Nucleation of superconductivity at a surface in a reversing magnetic field

The linearized Ginzburg–Landau operator H = −∂²/∂x² + (−i∂/∂y − A(x))² + V(x) acts in the continuum half-plane, with ∂ψ/∂x = 0 at x = 0. The field B = A′ is 0.5 for 0 < x < 1.5, −1 for 1.5 < x < 2.5 and 1 for x > 2.5, and A(0) = 0. V is 0.5 for 0 < x < 1.5, and otherwise 0. Enclose E, the bottom of the spectrum.

Bounds are rounded outwards (lower ones down, upper ones up), and the least values of G and the parabolas' minima are rounded down. Gaps come from the printed numbers.

Here A = ½x, −x + 2.25 and x − 2.75 in turn. For ψ = e^(iky)f(x), the potential for f is (A − k)² + V, with lowest level E(k).

From above, take f = 15 + 2x − x² on 0 < x < 5, and 0 elsewhere.
x | ∫f² | ∫f′² | ∫Af² | ∫A²f²
0 to 1.5 | 59553/160 | 3/2 | 181467/1280 | ≈71.1055
1.5 to 2.5 | 53483/240 | 13/3 | 11647/192 | 936233/26880
2.5 to 5 | 18875/96 | 485/6 | 17125/192 | 990875/10752
The best k is ⟨A⟩ ≈ 0.3684, with energy 0.1095 + 0.2502 − 0.1357 + 0.2351 (the last from V), so E ≤ 0.460.

At k = 0.4, for any continuous F, expanding ∫(f′ + Ff)² ≥ 0 bounds E(k) by the least of G = F′ − F² + (A − 0.4)² + V.
x | F | G | least
0 to 0.25 | −0.2x | 0.46 − 0.4x + 0.21x² | 0.373
0.25 to 0.5 | −0.01 − 0.16x | 0.4999 − 0.4032x + 0.2244x² | 0.354
0.5 to 0.75 | −0.03 − 0.12x | 0.5391 − 0.4072x + 0.2356x² | 0.366
0.75 to 1 | −0.03 − 0.12x | 0.5391 − 0.4072x + 0.2356x² | 0.363
1 to 1.25 | −0.03 − 0.12x | 0.5391 − 0.4072x + 0.2356x² | 0.367
1.25 to 1.5 | 0.02 − 0.16x | 0.4996 − 0.3936x + 0.2244x² | 0.358
1.5 to 1.75 | −0.76 + 0.36x | 3.2049 − 3.1528x + 0.8704x² | 0.353
1.75 to 2 | −0.83 + 0.4x | 3.1336 − 3.036x + 0.84x² | 0.390
2 to 2.25 | −0.75 + 0.36x | 3.22 − 3.16x + 0.8704x² | 0.381
2.25 to 2.5 | −0.39 + 0.2x | 3.4704 − 3.544x + 0.96x² | 0.356
2.5 to 2.75 | −0.49 + 0.24x | 9.9224 − 6.0648x + 0.9424x² | 0.371
2.75 to 3 | −1.04 + 0.44x | 9.2809 − 5.3848x + 0.8064x² | 0.384
3 to 3.25 | −1.28 + 0.52x | 8.8041 − 4.9688x + 0.7296x² | 0.361
3.25 to 3.5 | −1.41 + 0.56x | 8.4944 − 4.7208x + 0.6864x² | 0.377
3.5 to 3.75 | −1.41 + 0.56x | 8.4944 − 4.7208x + 0.6864x² | 0.380
3.75 to 4 | −1.11 + 0.48x | 9.1704 − 5.2344x + 0.7696x² | 0.363
above 4 | −3.19 + x | 0.7464 + 0.08x | 1.066
The boundary term has the right sign, as F(0) = 0 ≥ 0, so E(0.4) ≥ 0.353, against an uncertified estimate of 0.433.

Outside −2.75 ≤ k ≤ 3.25, |A − k| ≥ 2.5 for 0 ≤ x ≤ 2.5. Any zero of A − k then has 2.5 magnetic lengths of uniform field on each side. Cut out with Neumann ends, that oscillator starts above 0.98|B|, and the potential is higher everywhere else, so E(k) ≥ 0.98. In between, E(k) − k² is a minimum of functions linear in k, so it's concave and lies above its chords. Fine step potentials bound E(k) at each node:
k | E(k) ≥ | parabola below E back to the last node (rounded) | its minimum
−2.75 | 9.357 | – | –
0.2 | 0.451 | k² − 0.4690k + 0.5048 | 0.451 at 0.2
0.4 | 0.433 | k² − 0.6900k + 0.5490 | 0.429 at 0.35
1 | 0.743 | k² − 0.8833k + 0.6263 | 0.431 at 0.44
2.1 | 0.998 | k² − 2.8682k + 2.6112 | 0.554 at 1.43
3.25 | 0.999 | k² − 5.3491k + 7.8212 | 0.667 at 2.67
The weakest stretch, 0.2 to 0.4, gives E ≥ 0.429.

Finite elements at k = 0.351 give E ≤ 0.431225. Adding nodes where the bound is weakest, with each E(k) bounded to five places:
nodes | weakest k | lower | gap/max abs(B) | seconds
2 | 0.95 | −4.4 | 4.8 | 0.5
4 | 0.27 | 0.21 | 0.22 | 0.8
7 | 0.34 | 0.431133 | 9.2e-5 | 1
8 | 0.35 | 0.431171 | 5.4e-5 | 1
With 8 nodes, the parabolas stay above the unrounded upper bound outside [0.32, 0.4], so any minimizing k lies there.

At k = 0.351, ⟨x⟩ ≈ 1.84, ⟨(A − k)²⟩ ≈ 0.118 and E″ ≈ 1.8, and the regions hold 0.3969, 0.3189 and 0.2842 of the state (uncertified). The band dips at least 0.568 below the bulk Landau level 1.